Intermediate Hamiltonians for an algebraic well in two dimensions

In the continuum in two dimensions, H = −∇² + V(r) (ħ = 1, mass ½), with V(r) = −4/(1 + r²)^(3/2). Bound the lowest level E with m = 0, by splitting off a solvable Coulomb Hamiltonian H₀ and projecting the rest on N functions. Errors, in brackets, are relative to the binding energy.

Bounds are rounded outwards (lower ones down, upper ones up), and the Sturmians' κ and Z in the safe direction. Errors come from the printed numbers.

Write H = H₀ + W with W > 0. By Cauchy–Schwarz, W ≥ Σ|i⟩(B⁻¹)ᵢⱼ⟨j| for any N functions, where Bᵢⱼ = ⟨i|1/W|j⟩. Bazley takes H₀'s lowest eigenstates, so the levels are bounded below by those of an N×N matrix, but capped at the first level of H₀ that is left out. Ritz's upper bound uses ⟨i|W|j⟩ in place of B⁻¹. Integrals and eigenvalues are enclosed in interval arithmetic, and errors are measured from the middle of a validated node count's interval. The tables give that matrix's lowest eigenvalue, the cap, and the resulting bounds.

For m = 0, −1.012528 < E < −1.012527, and the next level is between −0.000009110 and −0.000009109. The base potential −1.6/r leaves W = 1.6/r − 4/(1 + r²)^(3/2). H₀'s levels begin −2.56, −64/225 and −0.1024, and its first two reduced radial functions are √r e^(−8r/5) and (1 − 16r/15)√r e^(−8r/15). In the first, ⟨1/W⟩ ≈ 3.79579, whose inverse 0.263450 replaces ⟨W⟩ ≈ 2.52557. For N = 2, with normalized functions, B ≈ [[3.79579, 0.00622132], [0.00622132, 3.23404]] and B⁻¹ ≈ [[0.263451, −0.000506800], [−0.000506800, 0.309212]].
N | matrix's lowest | cap | lower | Ritz | lower, next level
1 | −2.297 | −64/225 | −2.30 (127%) | −0.03 (97%) | −0.285 (3130000%)
2 | −2.297 | −0.1024 | −2.30 (127%) | −0.37 (63%) | −0.103 (1130000%)
3 | −2.297 | −64/1225 | −2.30 (127%) | −0.39 (61%) | −0.0523 (574000%)
4 | −2.297 | −64/2025 | −2.30 (127%) | −0.40 (60%) | −0.0317 (348000%)
6 | −2.297 | −64/4225 | −2.30 (127%) | −0.41 (60%) | −0.0152 (167000%)

Bound Coulomb states are not complete, but the Sturmians Sₙ, which are √r e^(−κr) times Laguerre polynomials orthonormal in the weight 1/r, are. With a base −Z/r, they make H₀ + κ² diagonal, with entries 2κ(n + 0.5) − Z for n = 0, 1, …. Projecting W on Sₙ/r then proves E ≥ −κ² if that diagonal plus B⁻¹ is positive, and no omitted entry is negative. Any Z ≥ 1.6 keeps W positive, and Z is taken about as large as the omitted entries allow. The Ritz column uses its own κ, at which −κ² is its result. For N = 1, κ = 1.045 and Z = 3.1 give the entries −2.055 and 0.035, and B⁻¹ ≈ 2.05557 lifts the first to 0.00057. For N = 2, κ = 1.0126 and Z = 5 give the entries −3.9874, −1.9622 and 0.063. Then B ≈ [[0.25022045, −0.012462463], [−0.012462463, 0.23617010]], and the sum [[0.0196072, 0.211446], [0.211446, 2.28319]] has determinant 0.000058.
N | κ | Z | lower | Sturmian Ritz | time
1 | 1.045 | 3.1 | −1.093 (7.9%) | −0.919 (9.2%) | 0.1 s
2 | 1.0126 | 5 | −1.026 (1.3%) | −0.946 (6.6%) | 0.3 s
3 | 1.00724 | 7 | −1.0146 (0.20%) | −0.992 (2.0%) | 0.6 s
4 | 1.00647 | 9 | −1.01299 (0.046%) | −1.0084 (0.41%) | 0.8 s
6 | 1.006308 | 13 | −1.01266 (0.013%) | −1.01225 (0.027%) | 1.3 s
From below, one Sturmian beats the best result with six bound states.